H₄³⁺ as a kite: a two-sided bound from Temple's inequality, with the next level bounded by Sturmians

An electron moves around these fixed nuclei, with positions (x, y, z) in bohr:
  1: charge 1 at (1.26, 0, 0)
  2: charge 1 at (−0.9, 0, 0)
  3: charge 1 at (−0.18, 0.72, 0)
  4: charge 1 at (−0.18, −0.72, 0)
E is the ground-state energy. In atomic units, without the constant repulsion between the nuclei, H = −∇²/2 + V, where V is the sum over the nuclei of −(charge)/(distance from the nucleus). Write Δ for ∇².
A variational calculation with many Gaussians gives E ≈ −2.9723 (computed). It guides the search, but the proof does not rely on it. The task is to bound E from both sides, without a basis set. Proved bounds are rounded outwards at each step, and the window comes from the printed bounds.

Let E₁ be the next level among states that are even in y and z, as the lowest one is. On these states (H − E)(H − E₁) ≥ 0, as no level lies between. For a trial state with mean ⟨H⟩ < E₁ and variance σ² = ⟨H²⟩ − ⟨H⟩², that gives
  ⟨H⟩ − σ²/(E₁ − ⟨H⟩) ≤ E ≤ ⟨H⟩ (Temple's inequality).
E₁ may be replaced by a proved lower bound that is still above ⟨H⟩, but not by a variational estimate, which is too high. So first bound E₁ from below.

Let T = (k² − ∇²)/2. By the Birman–Schwinger principle, H has as many levels below −k²/2 as −kT⁻¹V has eigenvalues above k. For one nucleus of charge Z, that operator's eigenvalues are Z/n, and its eigenfunctions are the Sturmians of shell n, which are hydrogen-like orbitals that all have the exponent k. Keep the shells n ≤ N on each nucleus, and raise its other eigenvalues to Z/(N + 1). In the inner product ⟨f|T|g⟩, that gives
  −kT⁻¹V ≤ C + F,
where the number C is the sum of Z/(N + 1) over the nuclei, and F is the sum of Z(1/n − 1/(N + 1)) times the projection on each shell that is kept. F has finite rank, so its eigenvalues are those of a small matrix of the Sturmians' overlaps. These are polynomials times exponentials, such as (1 + kR) exp(−kR) for two 1s Sturmians a distance R apart. If C plus F's second largest eigenvalue on these states is at most k, then E₁ ≥ −k²/2. Each step tries one more shell on each group of nuclei, up to N = 3, and keeps the best if it gains enough. Here are the smallest such k, rounded up, as shells are added, where N is listed for the groups of nuclei {1}, {2} and {3, 4}:
  N | size of the matrix | C | k | F's two largest eigenvalues | −k²/2, rounded down
  1, 1, 1 | 3 | 2.000 | 2.5 | 0.744, 0.492 | −3.13
  2, 1, 1 | 5 | 1.833 | 2.47 | 0.797, 0.633 | −3.06
  1, 2, 1 | 5 | 1.833 | 2.36 | 0.914, 0.520 | −2.79
  1, 1, 2 | 6 | 1.667 | 2.23 | 1.057, 0.561 | −2.49 (kept)
  2, 1, 2 | 8 | 1.500 | 2.2 | 1.127, 0.693 | −2.42
  1, 2, 2 | 8 | 1.500 | 2.13 | 1.241, 0.624 | −2.27 (kept)
  1, 1, 3 | 12 | 1.500 | 2.19 | 1.223, 0.683 | −2.40
  2, 2, 2 | 10 | 1.333 | 2.08 | 1.324, 0.736 | −2.17 (kept)
  1, 3, 2 | 12 | 1.417 | 2.11 | 1.328, 0.690 | −2.23
  1, 2, 3 | 14 | 1.333 | 2.09 | 1.412, 0.756 | −2.19
  3, 2, 2 | 14 | 1.250 | 2.06 | 1.398, 0.802 | −2.13
  2, 3, 2 | 14 | 1.250 | 2.05 | 1.418, 0.791 | −2.11
  2, 2, 3 | 16 | 1.167 | 2.04 | 1.500, 0.864 | −2.09 (kept)
One more step, not shown, raises the bound by less than 5% of its distance from the computed E, so it is not kept. At k = 2.04, the condition was verified in interval arithmetic, which proves E₁ ≥ −2.09.

Terms that are alike share a coefficient, and are written as sums:
  Σ is over all the nuclei
  Σ_A is over nucleus 1
  Σ_B is over nucleus 2
  Σ_C is over nuclei 3 and 4
  Σ_K is over the pairs (2, 3) and (2, 4), 1.0 apart
  Σ_L is over the pair (3, 4), 1.4 apart
  Σ_M is over the pairs (1, 3) and (1, 4), 1.6 apart
  Σ_N is over the pair (1, 2), 2.2 apart
  Σ_U is over the triple (1, 3, 4)
Inside a sum, a, b and d are the electron's distances from the first, second and third nucleus. So |∇a| = 1 and Δa = 2/a, and c = ∇a·∇b is the cosine of the angle between the directions to the two nuclei. Also r² = x² + y² + z².

Now take ψ = P, with P a combination of Slater-like functions, so that Hψ = VP − ΔP/2. The variance is the mean square of Hψ/ψ − ⟨H⟩, the deviation of the local energy. The tables of regions show where that is large, but do not steer the search. Each round scans a fixed list of functions, with exponents and constants sized from the variational calculation, skipping any that are nearly combinations of those in use. Of the candidates that do not raise ⟨H⟩ too far, it keeps the one that gives the least σ². The others shown are sampled afterwards, favouring a low σ² or ⟨H⟩ but leaving out near-ties with the one kept. These rounds are only computed, and the last state is then treated rigorously.

Using the computed E, draw an exponent at random near 0.9√(−2E), and round it. Start with equal orbitals on all the nuclei, P = Σ(exp(−2.1a)).
Then ⟨H⟩ ≈ −2.81 and σ² ≈ 1.9. Temple's correction is about 1.9/0.72 ≈ 2.6.

Round 1. The variance comes from these regions:
  region | probability | share of σ² | mean deviation there
  within 0.3 of nucleus 1 | 2% | 31% | 4
  within 0.3 of nucleus 2 | 3% | 15% | 1.7
  within 0.3 of nucleus 3 or 4 | 6% | 36% | 2.1
  in between | 88% | 18% | −0.3
  over 2 from every nucleus | 1% | under 0.5% | 0.02
Some of the candidates have these Laplacians:
  f = Σ_L(exp(−1.05a − 1.05b)), Δf = Σ_L((−2.1/a − 2.1/b + 2.205(1 + c)) exp(−1.05a − 1.05b)).
  f = Σ_L(exp(−1.05a − 1.05b)/(a + b)), Δf = Σ_L((−2.1/(a(a + b)) − 2.1/(b(a + b)) + 2.205(1 + c)/(a + b) − 2/(a(a + b)²) − 2/(b(a + b)²) + 4.2(1 + c)/(a + b)² + 4(1 + c)/(a + b)³) exp(−1.05a − 1.05b)).
  f = Σ_L((a² − b²) exp(−3a) + (b² − a²) exp(−3b)), Δf = Σ_L((−18a + 6b²/a + 9a² − 9b² + 12bc) exp(−3a) + (6a²/b − 18b − 9a² + 12ac + 9b²) exp(−3b)).
  f = Σ_K(ab exp(−3a − 3b)), Δf = Σ_K((2a/b + 2b/a − 6a(2 + c) − 6b(2 + c) + 2c + 18ab(1 + c)) exp(−3a − 3b)).
  f = Σ_K((b² − a²) exp(−6b)), Δf = Σ_K((12a²/b − 36b − 36a² + 24ac + 36b²) exp(−6b)).
  f = Σ_K(exp(−1.05a − 1.05b)), Δf = Σ_K((−2.1/a − 2.1/b + 2.205(1 + c)) exp(−1.05a − 1.05b)).
With the coefficients that minimize σ² for each of the 90 candidates, the results include:
  function | its coefficient | ⟨H⟩ | σ²
  Σ_L(exp(−1.05a − 1.05b)) | 12 | −2.938 | 0.271
  Σ_L(exp(−1.05a − 1.05b)/(a + b)) | 4.4 | −2.880 | 1.46
  Σ_L((a² − b²) exp(−3a) + (b² − a²) exp(−3b)) | 0.19 | −2.828 | 1.30
  Σ_K(ab exp(−3a − 3b)) | 16 | −2.861 | 0.947
  Σ_K((b² − a²) exp(−6b)) | 0.22 | −2.833 | 1.30
  Σ_K(exp(−1.05a − 1.05b)) | 14 | −2.905 | 0.157
  Σ_U(exp(−0.7a − 0.7b − 0.7d)) | 15 | −2.844 | 0.208
Keep Σ_K(exp(−1.05a − 1.05b)). Rounded, P = Σ(exp(−2.1a)) + 10 Σ_K(exp(−1.05a − 1.05b)).
Then ⟨H⟩ ≈ −2.91 and σ² ≈ 0.16. Temple's correction is about 0.16/0.82 ≈ 0.20.

Round 2. The variance comes from these regions:
  region | probability | share of σ² | mean deviation there
  within 0.3 of nucleus 1 | under 0.5% | 3% | 0.7
  within 0.3 of nucleus 2 | 5% | 27% | 0.8
  within 0.3 of nucleus 3 or 4 | 4% | 3% | 0.09
  in between | 90% | 67% | −0.05
  over 2 from every nucleus | 1% | under 0.5% | 0.14
Some of the candidates have these Laplacians:
  f = Σ_A(exp(−3a)), Δf = Σ_A((9 − 6/a) exp(−3a)).
  f = Σ_A(exp(−2.1a)), Δf = Σ_A((4.41 − 4.2/a) exp(−2.1a)).
With the coefficients that minimize σ² for each of the 89 candidates, the results include:
  function | its coefficient | ⟨H⟩ | σ²
  Σ_A(exp(−3a)) | −0.28 | −2.9059 | 0.155
  Σ_U(exp(−0.7a − 0.7b − 0.7d)) | 16 | −2.9692 | 0.0128
  Σ_A(exp(−2.1a)) | no gain (meaning under about 1%)
  Σ_L(exp(−1.05a − 1.05b)) | 11 | −2.9518 | 0.0568
Keep Σ_U(exp(−0.7a − 0.7b − 0.7d)). Rounded, P = Σ(exp(−2.1a)) + 7.5 Σ_K(exp(−1.05a − 1.05b)) + 16 Σ_U(exp(−0.7a − 0.7b − 0.7d)).
Then ⟨H⟩ ≈ −2.969 and σ² ≈ 0.013. Temple's correction is about 0.013/0.88 ≈ 0.015.

Round 3. The variance comes from these regions:
  region | probability | share of σ² | mean deviation there
  within 0.3 of nucleus 1 | 1% | 6% | 0.30
  within 0.3 of nucleus 2 | 3% | 9% | 0.11
  within 0.3 of nucleus 3 or 4 | 4% | 14% | −0.13
  in between | 91% | 69% | within ±0.005
  over 2 from every nucleus | 1% | 2% | 0.21
Some of the candidates have these Laplacians:
  f = Σ_K(exp(−1.05a − 1.05b)/(a + b)), Δf = Σ_K((−2.1/(a(a + b)) − 2.1/(b(a + b)) + 2.205(1 + c)/(a + b) − 2/(a(a + b)²) − 2/(b(a + b)²) + 4.2(1 + c)/(a + b)² + 4(1 + c)/(a + b)³) exp(−1.05a − 1.05b)).
  f = Σ_A(a exp(−2.1a)), Δf = Σ_A((2/a − 8.4 + 4.41a) exp(−2.1a)).
  f = Σ_A(exp(−2.1a)/(3 + a)), Δf = Σ_A((−4.2/(a(3 + a)) + 4.41/(3 + a) − 2/(a(3 + a)²) + 4.2/(3 + a)² + 2/(3 + a)³) exp(−2.1a)).
  f = Σ_M(exp(−2.1b)/(3 + a)), Δf = Σ_M((−4.2/(b(3 + a)) + 4.41/(3 + a) − 2/(a(3 + a)²) + 4.2c/(3 + a)² + 2/(3 + a)³) exp(−2.1b)).
With the coefficients that minimize σ² for each of the 88 candidates, the results include:
  function | its coefficient | ⟨H⟩ | σ²
  Σ_K(exp(−1.05a − 1.05b)/(a + b)) | −0.61 | −2.9695 | 0.0101
  Σ_A(a exp(−2.1a)) | no gain
  Σ_L(exp(−1.05a − 1.05b)) | 3.3 | −2.9710 | 0.00809
  Σ_A(exp(−2.1a)/(3 + a)) | −0.83 | −2.9698 | 0.0112
  Σ_A(exp(−2.1a)) | −0.35 | −2.9702 | 0.0108
  Σ_M(exp(−2.1b)/(3 + a)) | 2.5 | −2.9707 | 0.00913
Keep Σ_L(exp(−1.05a − 1.05b)). Rounded, P = Σ(exp(−2.1a)) + 7 Σ_K(exp(−1.05a − 1.05b)) + 13 Σ_U(exp(−0.7a − 0.7b − 0.7d)) + 3 Σ_L(exp(−1.05a − 1.05b)).
Then ⟨H⟩ ≈ −2.9709 and σ² ≈ 0.0081. Temple's correction is about 0.0081/0.88 ≈ 0.0092.

Round 4. The variance comes from these regions:
  region | probability | share of σ² | mean deviation there
  within 0.3 of nucleus 1 | under 0.5% | 6% | 0.22
  within 0.3 of nucleus 2 | 3% | 4% | −0.02
  within 0.3 of nucleus 3 or 4 | 5% | 16% | within ±0.005
  in between | 91% | 70% | within ±0.005
  over 2 from every nucleus | 1% | 4% | 0.21
Some of the candidates have these Laplacians:
  f = Σ_C(a³ exp(−2.1a)), Δf = Σ_C((12a − 16.8a² + 4.41a³) exp(−2.1a)).
  f = Σ_N(ab exp(−1.5a − 1.5b)), Δf = Σ_N((2a/b + 2b/a − 6a − 6b + 2c + 4.5ab − 3ac − 3bc + 4.5abc) exp(−1.5a − 1.5b)).
  f = Σ_K(exp(−1.5a − 1.5b)), Δf = Σ_K((−3/a − 3/b + 4.5 + 4.5c) exp(−1.5a − 1.5b)).
With the coefficients that minimize σ² for each of the 87 candidates, the results include:
  function | its coefficient | ⟨H⟩ | σ²
  Σ_C(a³ exp(−2.1a)) | −0.088 | −2.9713 | 0.00754
  Σ_N(ab exp(−1.5a − 1.5b)) | 3.4 | −2.9707 | 0.00701
  Σ_K((b² − a²) exp(−6b)) | no gain
  Σ_L(exp(−1.05a − 1.05b)/(a + b)) | −2.8 | −2.9712 | 0.00587
  Σ_K(ab exp(−3a − 3b)) | no gain
  Σ_K(exp(−1.5a − 1.5b)) | −1.2 | −2.9709 | 0.00665
Keep Σ_L(exp(−1.05a − 1.05b)/(a + b)). Rounded, P = Σ(exp(−2.1a)) + 6 Σ_K(exp(−1.05a − 1.05b)) + 10 Σ_U(exp(−0.7a − 0.7b − 0.7d)) + 6 Σ_L(exp(−1.05a − 1.05b)) − 3 Σ_L(exp(−1.05a − 1.05b)/(a + b)).
Then ⟨H⟩ ≈ −2.9712 and σ² ≈ 0.0060. Temple's correction is about 0.0060/0.88 ≈ 0.0068.

Round 5. The variance comes from these regions:
  region | probability | share of σ² | mean deviation there
  within 0.3 of nucleus 1 | under 0.5% | 16% | 0.26
  within 0.3 of nucleus 2 | 3% | 6% | −0.07
  within 0.3 of nucleus 3 or 4 | 5% | 9% | −0.03
  in between | 91% | 63% | within ±0.005
  over 2 from every nucleus | 1% | 6% | 0.22
Some of the candidates have these Laplacians:
  f = Σ_K(b exp(−2.1a)), Δf = Σ_K((2/b − 4.2b/a + 4.41b − 4.2c) exp(−2.1a)).
  f = Σ_K((a − b)² exp(−1.05a − 1.05b)), Δf = Σ_K((4(a − b)/a − 2.1(a − b)²/a − 4(a − b)/b − 2.1(a − b)²/b + 4(1 − c) + 2.205(1 + c)(a − b)²) exp(−1.05a − 1.05b)).
  f = Σ_M(b exp(−2.1a)), Δf = Σ_M((2/b − 4.2b/a + 4.41b − 4.2c) exp(−2.1a)).
  f = Σ_N(b² exp(−2.1a)), Δf = Σ_N((6 − 4.2b²/a + 4.41b² − 8.4bc) exp(−2.1a)).
With the coefficients that minimize σ² for each of the 86 candidates, the results include:
  function | its coefficient | ⟨H⟩ | σ²
  Σ_K(b exp(−2.1a)) | 0.13 | −2.9712 | 0.00513
  Σ_K((a − b)² exp(−1.05a − 1.05b)) | 0.38 | −2.9715 | 0.00405
  Σ_M(b exp(−2.1a)) | −0.082 | −2.9715 | 0.00442
  Σ_C(a³ exp(−2.1a)) | −0.11 | −2.9718 | 0.00493
  Σ_N(b² exp(−2.1a)) | −0.050 | −2.9715 | 0.00451
Keep Σ_K((a − b)² exp(−1.05a − 1.05b)). Rounded, P = Σ(exp(−2.1a)) + 7.2 Σ_K(exp(−1.05a − 1.05b)) + 12 Σ_U(exp(−0.7a − 0.7b − 0.7d)) + 9 Σ_L(exp(−1.05a − 1.05b)) − 4 Σ_L(exp(−1.05a − 1.05b)/(a + b)) + 0.4 Σ_K((a − b)² exp(−1.05a − 1.05b)).
Then ⟨H⟩ ≈ −2.9715 and σ² ≈ 0.0041. Temple's correction is about 0.0041/0.88 ≈ 0.0047.

Round 6. The variance comes from these regions:
  region | probability | share of σ² | mean deviation there
  within 0.3 of nucleus 1 | under 0.5% | 2% | −0.08
  within 0.3 of nucleus 2 | 3% | 7% | −0.03
  within 0.3 of nucleus 3 or 4 | 5% | 7% | 0.02
  in between | 91% | 76% | within ±0.005
  over 2 from every nucleus | 1% | 8% | 0.22
Some of the candidates have these Laplacians:
  f = Σ_B(a² exp(−2.1a)), Δf = Σ_B((6 − 12.6a + 4.41a²) exp(−2.1a)).
  f = Σ_B(a³ exp(−2.1a)), Δf = Σ_B((12a − 16.8a² + 4.41a³) exp(−2.1a)).
  f = Σ_M((a + b)² exp(−1.05a − 1.05b)), Δf = Σ_M((4(a + b)/a − 2.1(a + b)²/a + 4(a + b)/b − 2.1(a + b)²/b + 4(1 + c) − 8.4(1 + c)(a + b) + 2.205(1 + c)(a + b)²) exp(−1.05a − 1.05b)).
  f = Σ_C(a² exp(−6a)), Δf = Σ_C((6 − 36a + 36a²) exp(−6a)).
  f = x exp(−3√(1 + r²)), Δf = (9r²x/(1 + r²) + 3r²x/((1 + r²)√(1 + r²)) − 15x/√(1 + r²)) exp(−3√(1 + r²)).
With the coefficients that minimize σ² for each of the 85 candidates, the results include:
  function | its coefficient | ⟨H⟩ | σ²
  Σ_K(exp(−1.05a − 1.05b)/(a + b)) | −0.63 | −2.97138 | 0.00311
  Σ_B(a² exp(−2.1a)) | −0.52 | −2.97198 | 0.00291
  Σ_B(a³ exp(−2.1a)) | −0.26 | −2.97205 | 0.00284
  Σ_M((a + b)² exp(−1.05a − 1.05b)) | −0.058 | −2.97178 | 0.00359
  Σ_C(a² exp(−6a)) | no gain
  x exp(−3√(1 + r²)) | −20 | −2.97157 | 0.00257
Keep x exp(−3√(1 + r²)). Rounded, P = Σ(exp(−2.1a)) + 8 Σ_K(exp(−1.05a − 1.05b)) + 19 Σ_U(exp(−0.7a − 0.7b − 0.7d)) + 8 Σ_L(exp(−1.05a − 1.05b)) − 4 Σ_L(exp(−1.05a − 1.05b)/(a + b)) + 0.85 Σ_K((a − b)² exp(−1.05a − 1.05b)) − 20x exp(−3√(1 + r²)).
Then ⟨H⟩ ≈ −2.9716 and σ² ≈ 0.0026. Temple's correction is about 0.0026/0.88 ≈ 0.0030.
One more round still finds a gain, but only six rounds were planned, so stop here.

For the last state kept, integration with interval arithmetic on boxes, with separate bounds at the nuclei and far away, gives −2.97182 ≤ ⟨H⟩ ≤ −2.97131 and σ² ≤ 0.00263. Temple's correction is at most 0.00263/0.881 ≤ 0.00299, which proves −2.97481 ≤ E ≤ −2.97131, a window of 0.0035.